Consistent marginals for the compass chain in a field

Each cell n ∈ ℤ has two spins ½, with Pauli matrices (Xₙ, Yₙ, Zₙ) and (X′ₙ, Y′ₙ, Z′ₙ), and

H = Σₙ [−XₙX′ₙ + 2 Z′ₙZₙ₊₁ − Zₙ − Z′ₙ].

Bound the ground-state energy per cell, e, by requiring a cluster's density matrix to look translation invariant.

Gaps and percentages come from the printed, rounded numbers, unless stated otherwise.

On the consecutive sites 1, 1′, 2, 2′, 3 (written 1…3), sharing each term equally among its copies gives

K = −(1/2) (X₁X′₁ + X₂X′₂ + Z′₁ + Z′₂) + Z′₁Z₂ + Z′₂Z₃ − (1/3) (Z₁ + Z₂ + Z₃),

whose translates add up to H. The sectors of K begin at −2.7924 for even parity of the number of steps down from all spins up and −2.165 for odd. The lowest is a root of 9λ³ − 58λ + 34. So e ≥ −2.793 (bounds are verified and rounded outwards). Averaged over translations, the true state has the same reduced density matrix (marginal) on sites 1, 1′, 2 and on 2, 2′, 3, and minimizing ⟨K⟩ under that condition raises the bound to −2.209. To see what matters, each row below requires one more operator to have the same mean on all its copies in the cluster. Each was picked for its gain and simplicity, from up to 13 tried at that step.

operator | copies' means in the previous optimal density matrix | e ≥ | part of the full gain so far | lost if only this row is dropped (from unrounded values)
Zₙ | 0.96, −0.97, −1.00 | −2.288 | 86% | 96%
XₙX′ₙ | 0.68, 0.37 | −2.226 | 97% | 6%
Z′ₙZₙ₊₁ | −0.789, −0.852 | −2.219 | 98% | 1%

The multipliers of these conditions add terms that cancel between translates. Rounded, they give the certificate

K′ = −0.25 X₁X′₁ − 0.75 X₂X′₂ + 1.2 Z′₁Z₂ + 0.8 Z′₂Z₃ − 0.55 Z₂ − 0.45 Z₃ − 0.5 Z′₁ − 0.5 Z′₂.

The sectors of K′ begin at −2.2401 for even parity and −2.2401 for odd. So e ≥ −2.241. The last row's −2.219 uses the multipliers before rounding, and the full −2.209 uses all the conditions, in separate certificates.

On sites 1′…4, equal shares give −2.2814, and equal marginals on 1′…3 and on 2′…4 give −2.1984.

operator | copies' means in the previous optimal density matrix | e ≥ | part of the full gain so far | lost if only this row is dropped (from unrounded values)
Zₙ | −0.81, 0.08, 1.00 | −2.2383 | 52% | 5%
Z′ₙZₙ₊₁ | −0.86, −0.76, −0.87 | −2.2072 | 89% | 16%
Z′ₙ | 0.328, 0.262, 0.286 | −2.2006 | 97% | 5%
XₙX′ₙZₙ₊₁ | 0.170, 0.155 | −2.2004 | 98% | 1%
Z′ₙXₙ₊₁X′ₙ₊₁ | 0.150, 0.173 | −2.1995 | 99% | 1%

Rounded, the multipliers of these conditions give

K″ = −0.5 X₂X′₂ − 0.5 X₃X′₃ + 0.25 Z′₁Z₂ + 1.5 Z′₂Z₃ + 0.25 Z′₃Z₄ − 0.1 Z₂ − 0.85 Z₃ − 0.05 Z₄ − 0.05 Z′₁ − 0.85 Z′₂ − 0.1 Z′₃ + 0.1 X₂X′₂Z₃ − 0.1 X₃X′₃Z₄ − 0.1 Z′₁X₂X′₂ + 0.1 Z′₂X₃X′₃.

The sectors of K″ begin at −2.109 for even parity and −2.2032 for odd. The lowest is a root of 100λ⁴ − 944λ² − 1088λ − 171. So e ≥ −2.2032. The last row's −2.1995 uses the multipliers before rounding, and the full −2.1984 uses all the conditions, in separate certificates.

Matrix-product states of bond dimension χ give e ≤ −2.166 (χ = 2 to 32). The best product state found has −2.000, so the correlation energy is about 0.166. The table's three lower bounds impose no condition, equal means for the terms of H, and equal marginals. The gap from the third to −2.166 is given relative to the correlation energy.

best cluster tried of each length | states | no condition | terms of H | marginals | gap | time
1, 1′, 2 | 8 | −3.141 | −2.384 | −2.384 | 131% | 0.02 s
1…2′ | 16 | −3.107 | −2.298 | −2.298 | 80% | 0.02 s
1…3 | 32 | −2.793 | −2.211 | −2.209 | 26% | 0.04 s
1′…4 | 64 | −2.2814 | −2.2006 | −2.1984 | 20% | 0.04 s
1…4 | 128 | −2.624 | −2.184 | −2.184 | 11% | 0.1 s
1…4′ | 256 | −2.635 | −2.184 | −2.184 | 11% | 1 s

Hence −2.184 ≤ e ≤ −2.166. The lower bound comes from the marginals on sites 1…4′, by a separate certificate that is not printed. On sites 1…4′, operators outside H add nothing to the digits of −2.184.

uncertified mean | optimum on 5 spins | on 8 | trial state
XₙX′ₙ | 0.436 | 0.390 | 0.336
Z′ₙZₙ₊₁ | −0.817 | −0.835 | −0.864
Zₙ | 0.069 | 0.062 | 0.051
Z′ₙ | 0.069 | 0.062 | 0.051

The optimum has entropy 1.00 bits on sites 1…3 but 1.16 on 1, 1′, 2, a drop that no translation-invariant state can have. On 1…4′ the drop is 0.88 bits.

With coefficient g on O = Zₙ + Z′ₙ, equal marginals within sites 1…4 and freshly optimized trial states with χ ≤ 16 give:

g | e ≥ | e ≤ | product state | gap | ⟨O⟩ at the optimum | in the trial state
−0.25 | −2.1381 | −2.1290 | −2.0000 | 7.1% | 0.018 | 0.016
−0.5 | −2.146 | −2.135 | −2.000 | 8.1% | 0.041 | 0.034
−1 | −2.184 | −2.166 | −2.000 | 11% | 0.124 | 0.103
−1.5 | −2.301 | −2.267 | −2.125 | 24% | 0.409 | 0.392
−2 | −2.6707 | −2.6658 | −2.5000 | 3.0% | 1.101 | 1.132